23 free fermions in a dodecomino

· A · · ·
B C D E F
G H I · ·
J K L · ·

A to L are unit squares. Spinless fermions fill the lowest 23 levels λₙ of the continuum −∇² in their union, which has hard walls. Bound each level and the total energy. Which level is sin πx sin πy?

Bounds are rounded outwards (lower ones down, upper ones up). Gaps and percentages come from the printed bounds.

With area 12, the Li–Yau bound on the sum is 2π×23²/12 ≥ 276.9. Cutting the region into rectangles, and freeing each side that isn't entirely wall, lowers every level. A rectangle's levels are π² times the sum of (half-waves/length)² along x and y:

piece | size | hard on | levels/π²
A | 1×1 | left, right, top | 1 + (1/2)² = 5/4; too high: 1 + (3/2)² = 13/4
BCDGHIJKL | 3×3 | left, bottom | (1/6)² + (1/6)² = 1/18; (1/6)² + (1/2)² = 5/18; (1/2)² + (1/6)² = 5/18; (1/2)² + (1/2)² = 1/2; (1/6)² + (5/6)² = 13/18; (5/6)² + (1/6)² = 13/18; (1/2)² + (5/6)² = 17/18; (5/6)² + (1/2)² = 17/18; (1/6)² + (7/6)² = 25/18; (5/6)² + (5/6)² = 25/18; (7/6)² + (1/6)² = 25/18; (1/2)² + (7/6)² = 29/18; (7/6)² + (1/2)² = 29/18; (5/6)² + (7/6)² = 37/18; (7/6)² + (5/6)² = 37/18; (1/6)² + (3/2)² = 41/18; (3/2)² + (1/6)² = 41/18; (1/2)² + (3/2)² = 5/2; (3/2)² + (1/2)² = 5/2; too high: (7/6)² + (7/6)² = 49/18
EF | 2×1 | right, bottom, top | (1/4)² + 1 = 17/16; (3/4)² + 1 = 25/16; (5/4)² + 1 = 41/16; too high: (1/4)² + 2² = 65/16

Hard partitions raise every level:

piece | size | levels/π²
A | 1×1 | 1 + 1 = 2; too high: 1 + 2² = 5
BCDGHIJKL | 3×3 | (1/3)² + (1/3)² = 2/9; (1/3)² + (2/3)² = 5/9; (2/3)² + (1/3)² = 5/9; (2/3)² + (2/3)² = 8/9; (1/3)² + 1 = 10/9; 1 + (1/3)² = 10/9; (2/3)² + 1 = 13/9; 1 + (2/3)² = 13/9; (1/3)² + (4/3)² = 17/9; (4/3)² + (1/3)² = 17/9; 1 + 1 = 2; (2/3)² + (4/3)² = 20/9; (4/3)² + (2/3)² = 20/9; 1 + (4/3)² = 25/9; (4/3)² + 1 = 25/9; (1/3)² + (5/3)² = 26/9; (5/3)² + (1/3)² = 26/9; (2/3)² + (5/3)² = 29/9; (5/3)² + (2/3)² = 29/9; too high: (4/3)² + (4/3)² = 32/9
EF | 2×1 | (1/2)² + 1 = 5/4; 1 + 1 = 2; (3/2)² + 1 = 13/4; too high: (1/2)² + 2² = 17/4

Crouzeix–Raviart levels μₙ on triangles of diameter at most h give 1/λₙ ≤ 1/μₙ + (0.1893h)² (Liu). This proves λ₂₆ ≥ 35.6, which lets the Lehmann–Goerisch method turn 25 piecewise polynomial Ritz functions into lower bounds. Level by level, there are four lower bounds and two upper ones:

n | ≥ cut | ≥ enclosing 5×4 box | ≥ Liu | ≥ Lehmann | ≤ Ritz | ≤ partitioned
1 | 0.54 | 1.01 | 2.08 | 2.08700 | 2.08701 | 2.20
2 | 2.74 | 2.19 | 5.00 | 5.03177 | 5.03179 | 5.49
3 | 2.74 | 2.86 | 5.35 | 5.37387 | 5.37389 | 5.49
4 | 4.93 | 4.04 | 8.27 | 8.31963 | 8.31965 | 8.78
5 | 7.12 | 4.16 | 9.52 | 9.59881 | 9.59884 | 10.97
6 | 7.12 | 5.94 | 10.23 | 10.29040 | 10.29042 | 10.97
7 | 9.32 | 6.02 | 11.48 | 11.54465 | 11.54467 | 12.34
8 | 9.32 | 6.93 | 12.99 | 13.07286 | 13.07288 | 14.26
9 | 10.48 | 7.13 | 13.87 | 13.96124 | 13.96126 | 14.26
10 | 12.33 | 8.78 | 14.60 | 14.70976 | 14.70979 | 18.65
11 | 13.70 | 9.10 | 16.15 | 16.27006 | 16.27008 | 18.65
12 | 13.70 | 10.26 | 18.51 | 18.67916 | 18.67918 | 19.74
13 | 13.70 | 10.48 | 18.74 | 18.89982 | 18.89984 | 19.74
14 | 15.42 | 11.44 | 19.60 | 19.73920 | 19.73921 | 19.74
15 | 15.90 | 11.86 | 21.06 | 21.26987 | 21.26995 | 21.94
16 | 15.90 | 12.33 | 21.40 | 21.60971 | 21.60978 | 21.94
17 | 20.28 | 13.42 | 24.62 | 24.85828 | 24.85849 | 27.42
18 | 20.28 | 14.82 | 25.30 | 25.59013 | 25.59034 | 27.42
19 | 22.48 | 15.42 | 27.15 | 27.45157 | 27.45202 | 28.52
20 | 22.48 | 15.81 | 27.42 | 27.78697 | 27.78736 | 28.52
21 | 24.67 | 16.18 | 28.63 | 28.99590 | 28.99641 | 31.81
22 | 24.67 | 16.67 | 30.72 | 31.18079 | 31.18204 | 31.81
23 | 25.29 | 17.00 | 31.21 | 31.62926 | 31.63085 | 32.08

Below, bracketing sums the cut and partitioned columns, and the finer Liu row and the last row sum theirs. The other rows are separate runs. Rows with a polynomial degree use Lehmann–Goerisch and Ritz, on meshes that are plain or graded towards the re-entrant corners. Liu's totals are compared with the last upper bound.

method | size | total ≥ | total ≤ | gap/upper | time
bracketing | 3 and 3 pieces | 315 | 433 | 27% | –
Liu, h = 0.35 | 540 edges | 355.6 | – | 13% | 60 ms
Liu, h = 0.088 | 9072 edges | 403.9 | – | 0.99% | 1.0 s
degree 2 | 157 functions | no bound, as Ritz value 25 is 37.47 | 427.3 | – | 8 ms
degree 3 | 379 functions | 401.1 | 409.2 | 2.0% | 30 ms
degree 3, graded | 685 functions | 404.4 | 408.8 | 1.1% | 50 ms
degree 5, graded | 2851 functions | 407.9507 | 407.9558 | 0.0013% | 0.2 s

The function sin πx sin πy vanishes on every grid line, so 2π² = 19.739… is an exact level. Only the enclosure of λ₁₄ contains it, so it is that level, and simple. It has 12 nodal domains, where Courant's theorem allows 14.